Where Temple's bound loses for ¹A₁′, ³E′ and ¹E′ in Li₃⁷⁺ (equilateral triangle, R = 0.5 bohr)

Two electrons move in the continuum around fixed nuclei: Li(1), Li(2) and Li(3) form an equilateral triangle of side R, where R = 0.5. In atomic units Ĥ = h₁ + h₂ + 1/r₁₂, with h = −∇²/2 − 3/r_Li(1) − 3/r_Li(2) − 3/r_Li(3). Energies omit the nuclear repulsion, 3·9/0.5 = 54. The point group is D3h, with Li(1) at (0.29, 0, 0), Li(2) at (−0.14, 0.25, 0) and Li(3) at (−0.14, −0.25, 0). In each of the sectors ¹A₁′ (totally symmetric), ³E′ (transforming like x) and ¹E′, the levels are E₀ ≤ E₁ ≤ …, with each multiplet counted once. How is a trial function's residual spread over kinetic energy, and what does weighting it gain?

Bounds are rounded outwards (lower ones and ρ down, upper ones up), and gaps and percentages come from the printed numbers. Gaps, w and w·m are rounded up, and shares of ‖r‖² down.

Certified lower bounds on the levels of h include −18.363 (1a₁′), −10.347 (1e′), −6.598 (2a₁′), −4.779 (2e′), −4.389 (3e′) and −4.351 (3a₁′). Their sums bound the levels of Ĥ, as the repulsion is positive. Bazley's projection, 1/r₁₂ ≥ (Q r₁₂ Q)⁻¹ with Q spanned by the pairs of 39 orbitals, restores part of it:

sector | some low configurations without repulsion | Bazley's E₀ ≥ | Bazley's E₁ ≥
¹A₁′ | (1a₁′)² −36.726, 1a₁′ 2a₁′ −24.961, 1a₁′ 3a₁′ −22.714 | −34.475 | −23.803
³E′ | 1a₁′ 1e′ −28.710, 1a₁′ 2e′ −23.142, 1a₁′ 3e′ −22.752 | −27.252 | −22.225
¹E′ | 1a₁′ 1e′ −28.710, 1a₁′ 2e′ −23.142, 1a₁′ 3e′ −22.752 | −26.703 | −22.191

For a normalized ψ of K symmetrized correlated Gaussians, λ = ⟨Ĥ⟩ is an upper bound and r = (Ĥ − λ)ψ is the residual. If λ < ρ ≤ E₁, then (Ĥ − E₀)(Ĥ − ρ) ≥ 0, which gives Temple's E₀ ≥ λ − ‖r‖²/(ρ − λ). Even with half its kinetic energy, h is certified to stay above −25. So with T the electrons' kinetic energy and any s > 0, Ĥ + c ≥ (T + s)/2 for c = 50 + s/2. Dividing the product by Ĥ + c discounts the residual's short wavelengths, and gives the weighted bound E₀ ≥ λ − μ(ρ + c)/(ρ − λ) for a certified μ ≥ 2⟨r|(T + s)⁻¹|r⟩. Both norms are rounded up far enough to cover the rounding of λ.

Both norms come from m(t) = ⟨r|exp(−tT)|r⟩, in which kinetic energies above about 1/t are damped: ‖r‖² = m(0), and μ must be at least 2∫exp(−st)m(t)dt over t > 0. That integrand is convex, so trapezoids overestimate it, and any μ ≥ Σ w·m will do. The weight w is exp(−st) times the lengths of the intervals beside t, with 2/s for the unbounded one. Each sector's first table has m for several bases, and that sum for the largest, all rounded up. Its second compares some smaller bases' gaps with their error, estimated by the height δ of their λ above the best one.

¹A₁′ has ρ = −23.803, s = 10 and c = 55:

t | m, K = 8 | m, K = 32 | m, K = 128 | w | w·m
0 | 21.7 | 4.26 | 0.661 | 2.00×10⁻⁷ | 1.33×10⁻⁷
2×10⁻⁷ | not computed | not computed | 0.0556 | 1.00×10⁻⁶ | 5.56×10⁻⁸
1×10⁻⁶ | not computed | not computed | 0.0154 | 4.80×10⁻⁶ | 7.40×10⁻⁸
5×10⁻⁶ | not computed | 0.651 | 0.00439 | 1.90×10⁻⁵ | 8.35×10⁻⁸
2×10⁻⁵ | not computed | 0.237 | 0.00160 | 9.50×10⁻⁵ | 1.52×10⁻⁷
0.0001 | 4.60 | 0.0738 | 0.000554 | 0.000480 | 2.66×10⁻⁷
0.0005 | 1.63 | 0.0187 | 0.000166 | 0.00190 | 3.16×10⁻⁷
0.002 | 0.712 | 0.00675 | 5.37×10⁻⁵ | 0.00932 | 5.01×10⁻⁷
0.01 | 0.137 | 0.00154 | 1.04×10⁻⁵ | 0.0435 | 4.53×10⁻⁷
0.05 | 0.0179 | 0.000155 | 9.93×10⁻⁷ | 0.116 | 1.16×10⁻⁷
0.2 | 0.00381 | 1.77×10⁻⁵ | 6.63×10⁻⁸ | 0.0474 | 3.15×10⁻⁹

The sum is at most 2.16×10⁻⁶. With μ = 2.16×10⁻⁶ and λ = −34.33402479 the gap is 2.16×10⁻⁶·31.197/10.53102479 ≤ 0.00000640, against Temple's 0.661/10.53102479 ≤ 0.0628. So E₀ ∈ [−34.33403119, −34.33402479].

K | λ | δ | ‖r‖² | μ | Temple gap/δ | weighted gap/δ
2 | −34.158 | 0.176 | 79.5 | 0.429 | 44 | 7.3
4 | −34.288 | 0.0460 | 30.2 | 0.105 | 63 | 6.8
8 | −34.3256 | 0.00842 | 21.7 | 0.0224 | 245 | 7.9
16 | −34.33299 | 0.00103 | 8.51 | 0.00273 | 785 | 7.9
32 | −34.333925 | 9.98×10⁻⁵ | 4.26 | 0.000276 | 4053 | 8.2

³E′ has ρ = −22.225, s = 10 and c = 55:

t | m, K = 8 | m, K = 32 | m, K = 128 | w | w·m
0 | 26.5 | 5.86 | 1.36 | 1.00×10⁻⁶ | 1.36×10⁻⁶
1×10⁻⁶ | not computed | not computed | 0.208 | 5.00×10⁻⁶ | 1.04×10⁻⁶
5×10⁻⁶ | not computed | not computed | 0.0598 | 1.90×10⁻⁵ | 1.14×10⁻⁶
2×10⁻⁵ | not computed | 0.957 | 0.0182 | 9.50×10⁻⁵ | 1.73×10⁻⁶
0.0001 | 10.1 | 0.365 | 0.00646 | 0.000480 | 3.11×10⁻⁶
0.0005 | 4.22 | 0.124 | 0.00235 | 0.00190 | 4.47×10⁻⁶
0.002 | 1.76 | 0.0463 | 0.000849 | 0.00932 | 7.92×10⁻⁶
0.01 | 0.380 | 0.0120 | 0.000164 | 0.0435 | 7.14×10⁻⁶
0.05 | 0.0434 | 0.00128 | 1.63×10⁻⁵ | 0.116 | 1.90×10⁻⁶
0.2 | 0.00399 | 0.000118 | 1.15×10⁻⁶ | 0.0474 | 5.46×10⁻⁸

The sum is at most 2.99×10⁻⁵. With μ = 2.99×10⁻⁵ and λ = −27.221792 the gap is 2.99×10⁻⁵·32.775/4.996792 ≤ 0.000197, against Temple's 1.36/4.996792 ≤ 0.273. So E₀ ∈ [−27.221989, −27.221792].

K | λ | δ | ‖r‖² | μ | Temple gap/δ | weighted gap/δ
1 | −26.149 | 1.07 | 94.0 | 1.82 | 22 | 14
2 | −26.851 | 0.371 | 77.1 | 0.708 | 45 | 14
4 | −27.102 | 0.120 | 49.5 | 0.239 | 85 | 13
8 | −27.197 | 0.0248 | 26.5 | 0.0537 | 215 | 14
16 | −27.2170 | 0.00479 | 14.6 | 0.0117 | 611 | 16

¹E′ has ρ = −22.191, s = 10 and c = 55:

t | m, K = 8 | m, K = 32 | m, K = 128 | w | w·m
0 | 39.3 | 7.43 | 1.46 | 5.00×10⁻⁶ | 7.30×10⁻⁶
5×10⁻⁶ | not computed | not computed | 0.0946 | 2.00×10⁻⁵ | 1.90×10⁻⁶
2×10⁻⁵ | not computed | 1.78 | 0.0378 | 9.50×10⁻⁵ | 3.60×10⁻⁶
0.0001 | 21.6 | 0.696 | 0.0135 | 0.000480 | 6.48×10⁻⁶
0.0005 | 9.60 | 0.217 | 0.00459 | 0.00190 | 8.73×10⁻⁶
0.002 | 2.92 | 0.0795 | 0.00162 | 0.00932 | 1.51×10⁻⁵
0.01 | 0.670 | 0.0201 | 0.000317 | 0.0435 | 1.38×10⁻⁵
0.05 | 0.0736 | 0.00205 | 2.64×10⁻⁵ | 0.116 | 3.07×10⁻⁶
0.2 | 0.00495 | 0.000231 | 1.70×10⁻⁶ | 0.0474 | 8.06×10⁻⁸

The sum is at most 6.01×10⁻⁵. With μ = 6.01×10⁻⁵ and λ = −26.558080 the gap is 6.01×10⁻⁵·32.809/4.367080 ≤ 0.000452, against Temple's 1.46/4.367080 ≤ 0.335. So E₀ ∈ [−26.558532, −26.558080].

K | λ | δ | ‖r‖² | μ | Temple gap/δ | weighted gap/δ
1 | −25.408 | 1.15 | 87.3 | 1.81 | 24 | 16
2 | −26.073 | 0.485 | 76.3 | 0.870 | 41 | 15
4 | −26.377 | 0.181 | 65.3 | 0.392 | 86 | 17
8 | −26.513 | 0.0451 | 39.3 | 0.0978 | 202 | 16
32 | −26.5568 | 0.00128 | 7.43 | 0.00294 | 1330 | 17

At most 2.72 m(t) of ‖r‖² can lie at kinetic energies T < 1/t, so the rest lies higher. That share is shown for the largest basis, using a lower bound on its ‖r‖². The table also gives the factors by which the error and the two norms fall as K grows, and the enclosure's width relative to the ionization energy (the ion's ground energy, from a separate trial function, less this level's upper bound: −18.361 + 34.334 = 15.973 for ¹A₁′, −18.361 + 27.221 = 8.860 for ³E′, −18.361 + 26.558 = 8.197 for ¹E′).

sector | share of ‖r‖² | K | δ falls by | μ by | ‖r‖² by | width | seconds for the largest basis
¹A₁′ | 1 − 2.72·0.0556/0.658 ≥ 77% at T > 5000000 | 8 → 32 | 84 | 81 | 5.1 | 0.000040% | 63
³E′ | 1 − 2.72·0.0598/1.35 ≥ 87% at T > 200000 | 4 → 16 | 25 | 20 | 3.4 | 0.0022% | 62
¹E′ | 1 − 2.72·0.0946/1.45 ≥ 82% at T > 200000 | 4 → 32 | 141 | 133 | 8.8 | 0.0055% | 59